Ground-state phase diagram of the Ising model on the stretched triangular lattice

The infinite stretched triangular lattice consists of the integer points (x, y) with x + y even, with metric R² = x² + 5y². Each site has a spin σ = ±1, and H = Σ J σᵢσⱼ − Σ h σᵢ, counting each pair once, with couplings labelled by symmetry class.

class | R² | example | pairs per site
1 | 4 | (0,0) to (2,0) | 1
2 | 6 | (0,0) to (1,1) | 2
7 | 30 | (0,0) to (5,1) | 2

Bound the ground-state energy per site, E₀, for all real J₁, J₂, J₇ and h.

With spatial averages M = ⟨σ⟩ and C = ⟨σᵢσⱼ⟩, the energy per site is E = −hM + J₁C₁ + 2J₂C₂ + 2J₇C₇. An inequality that holds in every state of a small cluster can be averaged over all the cluster's symmetry images. That makes it a linear constraint on these moments in any configuration, periodic or not. Below, a, b, c, … are the values on a cluster's sites, in order, and brackets give the classes of their pairs. A star marks the image under reversal of all spins.

On the pair a (0,0), b (5,1) [in class 7], L₁ = ⟨(1−a)(1−b)⟩ = 1 − 2M + C₇ ≥ 0.
On (0,0), (1,1) [in class 2], L₂ = ⟨(1−a)(1−b)⟩ = 1 − 2M + C₂ ≥ 0.
On (0,0), (2,0) [in class 1], L₃ = ⟨(1−a)(1−b)⟩ = 1 − 2M + C₁ ≥ 0.
On the triangle a (0,0), b (2,0), c (1,1) [ab in class 1; ac, bc in 2], ⟨(a+b−c)²⟩ = 3 + 2C₁ − 4C₂ ≥ 1, as the sum is odd, so L₄ = 1 + C₁ − 2C₂ ≥ 0.
On the sites of L₄, (a+b+c)² ≥ 1 gives L₅ = 1 + C₁ + 2C₂ ≥ 0.
On the parallelogram a (3,1), b (1,1), c (0,0), d (−2,0) [ab, cd in 1; bc in 2; da in 7], one of a = b, b = c, c = d, d ≠ a must fail. Their failure rates obey 2(1 − C₁)/2 + (1 − C₂)/2 + (1 + C₇)/2 ≥ 1, or L₆ = 2 − 2C₁ − C₂ + C₇ ≥ 0.
On the parallelogram a (0,0), b (−2,0), c (3,1), d (1,1) [ab, cd in 1; da in 2; bc in 7], one of a = b, b = c, c = d, d ≠ a must fail. Their failure rates obey 2(1 − C₁)/2 + (1 − C₇)/2 + (1 + C₂)/2 ≥ 1, or L₇ = 2 − 2C₁ + C₂ − C₇ ≥ 0.
On a (−2,0), b (0,0), c (2,0), d (1,1), e (3,1), add these lines, whose means follow the arrows:
  −(b + c + d + e) → −4M
  ab + bc + de → 3C₁
  bd + cd + ce → 3C₂
  −ae → −C₇
Over 2⁵ states the least sum is −3, so L₈ = 3 − 4M + 3C₁ + 3C₂ − C₇ ≥ 0.
On a (−2,0), b (0,0), c (2,0), d (−1,1), e (1,1), f (3,1), add:
  3(ab + ef) + 2(bc + de) → 10C₁
  −2(ad + bd + be + ce + cf) → −10C₂
  6af → 6C₇
  ae + bf − 2cd → 0, in a further class 3, with R² = 14
Over 2⁶ states the least sum is −10, so L₉ = 5 + 5C₁ − 5C₂ + 3C₇ ≥ 0.
On the sites of L₉, add:
  3(ab + ef) + 2(bc + de) → 10C₁
  2(ad + bd + be + ce + cf) → 10C₂
  −6af → −6C₇
  2cd − (ae + bf) → 0, in class 3
Over 2⁶ states the least sum is −10, so L₁₀ = 5 + 5C₁ + 5C₂ − 3C₇ ≥ 0.
On the sites of L₉, add:
  −2(a + f) − 4(b + c + d + e) → −20M
  3(ab + ef) + 2(bc + de) → 10C₁
  2(ad + bd + be + ce + cf) → 10C₂
  −4af → −4C₇
  2cd − (ae + bf) → 0, in class 3
Over 2⁶ states the least sum is −12, so L₁₁ = 6 − 10M + 5C₁ + 5C₂ − 2C₇ ≥ 0.
On a (−2,0), b (0,0), c (2,0), d (4,0), e (−3,1), f (−1,1), g (1,1), k (3,1), add:
  −(c + d + e + f) → −4M
  ab + bc + cd + ef + fg + gk → 6C₁
  −(ae + af + bf + bg + cg + ck + dk) → −7C₂
  ak + ce + df → 3C₇
Over 2⁸ states the least sum is −6, so L₁₂ = 6 − 4M + 6C₁ − 7C₂ + 3C₇ ≥ 0.

These and their starred images, with the obvious 1 − C₇ ≥ 0, enclose a polytope with 18 vertices, listed here up to reversal. As E is linear, its least value at a vertex bounds E₀ from below.

vertex | k with Lₖ = 0 | M | C₁ | C₂ | C₇ | E
I | 1, 2, 3, 4, 6, 7 | 1 | 1 | 1 | 1 | J₁ + 2J₂ + 2J₇ − h
II | 1, 1*, 2, 2*, 5, 6, 7 | 0 | 1 | −1 | −1 | J₁ − 2J₂ − 2J₇
III | 3, 3*, 4, 5, 8, 8*, 9, 10, 12, 12* | 0 | −1 | 0 | 0 | −J₁
IV | 1, 2, 3, 5, 8, 11 | 1/3 | −1/3 | −1/3 | −1/3 | (−J₁ − 2J₂ − 2J₇ − h)/3
V | 2, 3, 11 | 3/5 | 1/5 | 1/5 | 1 | (J₁ + 2J₂ + 10J₇ − 3h)/5
VI | 2, 5, 7, 8, 10, 11 | 1/5 | 1/5 | −3/5 | 1 | (J₁ − 6J₂ + 10J₇ − h)/5
VII | 3, 4, 8, 10, 11 | 1/5 | −3/5 | 1/5 | 1 | (2J₂ + 10J₇ − 3J₁ − h)/5
VIII | 1, 3, 4, 12 | 3/7 | −1/7 | 3/7 | −1/7 | (6J₂ − J₁ − 2J₇ − 3h)/7
IX | 1, 3, 5, 9, 12 | 1/7 | −5/7 | −1/7 | −5/7 | (−5J₁ − 2J₂ − 10J₇ − h)/7
X | 1, 1*, 4, 6, 9, 12, 12* | 0 | 1/5 | 3/5 | −1 | (J₁ + 6J₂ − 10J₇)/5
XI | 1, 1*, 5, 9 | 0 | −3/5 | −1/5 | −1 | (−3J₁ − 2J₂ − 10J₇)/5

Periodic structures realize these:
I: σ = +1 everywhere.
II: σ = −1 only where x ≡ 0 mod 2 (2-site cell).
III: σ = −1 only where x − y ≡ 0 mod 4 (2-site cell).
IV: σ = −1 only where x ≡ 0 mod 3 (3-site cell).
V: σ = −1 only where x ≡ 0 mod 5 (5-site cell).
VI: σ = −1 only where x ≡ 0, 2 mod 5 (5-site cell).
VII: σ = −1 only where x ≡ 0, 1 mod 5 (5-site cell).
VIII: σ = −1 only where x ≡ 0, 1 mod 7 (7-site cell).
IX: σ = −1 only where x ≡ 0, 1, 4 mod 7 (7-site cell).
X: σ = −1 only where x ≡ 0, 1, 2, 3, 4 mod 10 (10-site cell).
XI: σ = −1 only where x ≡ 0, 1, 3, 4, 7 mod 10 (10-site cell).

As all 18 are realized, the bound is always exact. A realized vertex is a ground state wherever no adjacent vertex (in brackets) is lower, for example:
IX: 2J₂ + 10J₇ + h ≥ 2J₁ (III), 2J₁ + 4J₇ ≥ 2J₂ + h (IV), 2J₁ + 4J₂ + 4J₇ ≥ h (VIII), 32J₁ + 52J₂ + 5h ≥ 20J₇ (X), 4J₁ + 5h ≥ 4J₂ + 20J₇ (XI).
X: 4J₁ + 4J₂ + 20J₇ ≥ 5h (I), 4J₁ + 4J₂ + 20J₇ + 5h ≥ 0 (I*), J₁ ≥ 4J₂ (II), 5J₇ ≥ 3J₁ + 3J₂ (III), 20J₇ ≥ 4J₁ + 4J₂ + 5h (VIII), 20J₇ + 5h ≥ 4J₁ + 4J₂ (VIII*), 20J₇ ≥ 32J₁ + 52J₂ + 5h (IX), 20J₇ + 5h ≥ 32J₁ + 52J₂ (IX*), J₁ + 2J₂ ≤ 0 (XI).
XI: J₁ ≥ J₂ (II), 4J₂ + 20J₇ ≥ 4J₁ + 5h (IX), 4J₂ + 20J₇ + 5h ≥ 4J₁ (IX*), J₁ + 2J₂ ≥ 0 (X).

The last table starts from the box in which each moment has its own range, and admits the Lₖ by cluster size. It counts the region's vertices and those that a structure realizes. The searches whose results were kept took 0.3 s.

inequalities | vertices | realized | relative volume
none | 16 | 2 | 8.28
up to 2 sites | 9 | 3 | 2.07
up to 3 sites | 11 | 5 | 1.34
up to 4 sites | 12 | 8 | 1.04
up to 5 sites | 16 | 11 | 1.02
up to 6 sites | 18 | 16 | 1.002
up to 8 sites | 18 | 18 | 1.000